Error bounds on the C1–C2 π bond order in acrylonitrile

Acrylonitrile, C₃H₃N, is the planar all-trans zigzag CH₂–CH(CN), numbered 1 to 2 in that order, with C3–N4 on C2. Its chain bonds lie in the yz plane at ±30° to +y, with the even atoms towards +z, and all its angles are 120° (180° at a triple bond), with the zigzag continued by the CN on C2. It has C1–C2 = 1.34, C2–C3 = 1.43, C3–N4 = 1.16 and C–H = 1.09 Å. Ĥ is the Coulomb Hamiltonian of 4 π electrons (24 more are frozen) in 4 orbitals: π₁² π₂² of Hartree–Fock (RHF) in cc-pVDZ, and the 2 virtual π combinations closest to the STO-3G space. Its rounded integrals define a finite-basis problem, not the continuum one. Energies are in mEh, with totals counted from E(RHF) = −169.780 Eh. The Fock levels are π₁ −516 (40% on C3), π₂ −393 (36% on C1), π₃ 186 (46% on C1) and π₄ 403 (42% on C3). Percentages are uncertified weights of orbitals on atoms and, below, of vectors in excitations i → a of the RHF determinant (only the largest are listed).

ψ is the lowest of 20 ¹A′ states (in Cs), and A is the C1–C2 π bond order, ½(u†v + v†u) summed over spin, for their atomic p_x orbitals u and v. Operators are projected on these states. Atomic orbitals are the valence STO-3G functions, projected on the active orbitals and Löwdin-orthogonalized. Enclose ⟨A⟩ in ψ from the means E, a and standard deviations σ, Δ of Ĥ, A in trial states φ: the normalized Møller–Plesset wavefunctions through a given order. A sharp floor under the second level may be used. Bounds are rounded outwards. Widths are taken from the printed bounds; other table entries, intermediate steps and diagnostics use unrounded values.

As an exception, ratios quoted in the text come from the printed numbers. Bounds on sin θ are rounded up, and the worst-case cos θ down.

The one-electron matrix of A has the rounded eigenvalues −0.5, 0 (×2), 0.5. Filling the unrounded ones from either end with 2 pairs gives A₋ = −1 ≤ A ≤ A₊ = 1. Shell by shell, RHF gives 2×0.1357 (π₁) + 2×0.3419 (π₂) ≈ 0.955. The determinant's Δ² = 2×0.0800² (π₁ → π₃) + 2×0.0577² (π₂ → π₄) + 2×0.0440² (π₂ → π₃) + … ≈ 0.153², and its σ² = 206² is 32% π₁ π₂ → π₃ π₄, 20% π₂² → π₃² and 15% π₁² → π₄². The second ¹A′ level (29% π₁ → π₃), rounded down, is β = 337. A verified Cholesky factorization of Ĥ − β plus a rank-one term proves that only ψ lies below it (this step needs the whole matrix, and is not timed below).

Write ψ = φ cos θ + χ sin θ, with χ ⊥ φ. Any admixture of levels above β adds to the spread of φ's energy, so (Temple, Eckart) tan θ ≤ σ/(β − E), which for order 1 is 92.03/(337 + 41.2): at worst, sin θ = 0.2365 and cos θ = 0.9716. If B ⪰ 0 has mean b in φ, Cauchy–Schwarz gives ⟨B⟩ ≥ ⟨ψ|B|φ⟩²/b ≥ (b cos θ − Δ sin θ)²/b for a positive bracket (Weinhold). Here a = 0.935 and Δ = 0.2481. For B = A + 1 the bracket is 1.935×0.9716 − 0.2481×0.2365 = 1.821, so ⟨A⟩ ≥ −1 + 1.821²/1.935 ≈ 0.71. For B = 1 − A the bracket is 0.065×0.9716 − 0.2481×0.2365 = 0.004, which adds next to nothing to A₊.

The same steps for each trial state, with the milliseconds taken to find it, give:
φ | dimension | ms | E | σ | a | Δ | sin θ ≤ | lower | upper
RHF | 1 | <0.1 | 0.0 | 206 | 0.955 | 0.153 | 0.522 | 0.29 | A₊
order 1 | 15 | <0.1 | −41.2 | 92.0 | 0.935 | 0.248 | 0.237 | 0.71 | A₊
order 2 | 20 | 0.1 | −49.6 | 44.6 | 0.914 | 0.321 | 0.115 | 0.81 | 0.98
order 3 | 20 | 0.1 | −51.5 | 22.3 | 0.902 | 0.356 | 0.0573 | 0.855 | 0.939
order 4 | 20 | 0.2 | −51.9 | 11.0 | 0.896 | 0.372 | 0.0284 | 0.873 | 0.917
order 6 | 20 | 0.2 | −52.0 | 2.48 | 0.8915 | 0.383 | 0.00639 | 0.8865 | 0.8964
order 8 | 20 | 0.3 | −52.0 | 0.530 | 0.8907 | 0.385 | 0.00137 | 0.8896 | 0.8918

The RHF value, 0.95517, is first excluded by order 3, and order 8 proves that correlation in this space lowers ⟨A⟩ by 0.0633 to 0.0656. The width at order 8 is 3.4% of 0.0647, the distance from RHF's 0.9552 to the uncertified true 0.8905.

Diagonalization (uncertified) gives E₀ = −52.05 and ⟨A⟩ = 0.89055, and locates the slack. For some of the trial states, the table compares the bound on sin θ that an exact E₀ would allow with the true value, and then shows what the error χ is made of and how much it changes ⟨A⟩:
φ | E − E₀ | Eckart's √((E − E₀)/(β − E₀)) | true sin θ | χ | unsigned cosine of χ and (A − a)φ | linear term, sin 2θ ⟨χ, Aφ⟩ | ⟨A⟩ − a
order 1 | 11 | 0.17 | 0.12 | 87% doubles | 0.47 | −0.028 | −0.044
order 2 | 2.4 | 0.079 | 0.058 | 76% doubles | 0.54 | −0.020 | −0.024
order 3 | 0.55 | 0.038 | 0.027 | 68% doubles | 0.56 | −0.011 | −0.012
order 4 | 0.12 | 0.018 | 0.013 | 63% doubles | 0.56 | −0.0053 | −0.0054
order 6 | 0.0059 | 0.0039 | 0.0029 | 64% doubles | 0.44 | −0.00097 | −0.00098

At order 2, the bound on sin θ is 2.0 times the truth: it allows for an error only 389 above E₀, while the root-mean-square excitation is 774.

With order 8's sin θ ≤ 0.00137, the same quantity at some other places is bounded too:
place | range | RHF | a | Δ | lower | upper
C2–C3 | [−1, 1] | 0.2823 | 0.2708 | 0.504 | 0.2694 | 0.2723
C3–N4 | [−1, 1] | 0.955 | 0.9034 | 0.353 | 0.9024 | 0.9044

This proves the order C2–C3 < C1–C2 < C3–N4.

Varying C3–N4, with new orbitals, order 8 gives:
C3–N4 | β − E | σ | sin θ ≤ | range | a | Δ | lower | upper
1.00 Å | 448 | 0.317 | 0.000708 | [−1, 1] | 0.8999 | 0.381 | 0.8993 | 0.9005
1.16 Å | 389 | 0.530 | 0.00137 | [−1, 1] | 0.8907 | 0.385 | 0.8896 | 0.8918
1.30 Å | 324 | 0.804 | 0.00248 | [−1, 1] | 0.8807 | 0.389 | 0.8787 | 0.8827
1.40 Å | 288 | 1.06 | 0.00368 | [−1, 1] | 0.8726 | 0.394 | 0.8697 | 0.8756

So ⟨A⟩ falls at each step from 1.00 Å to 1.40 Å.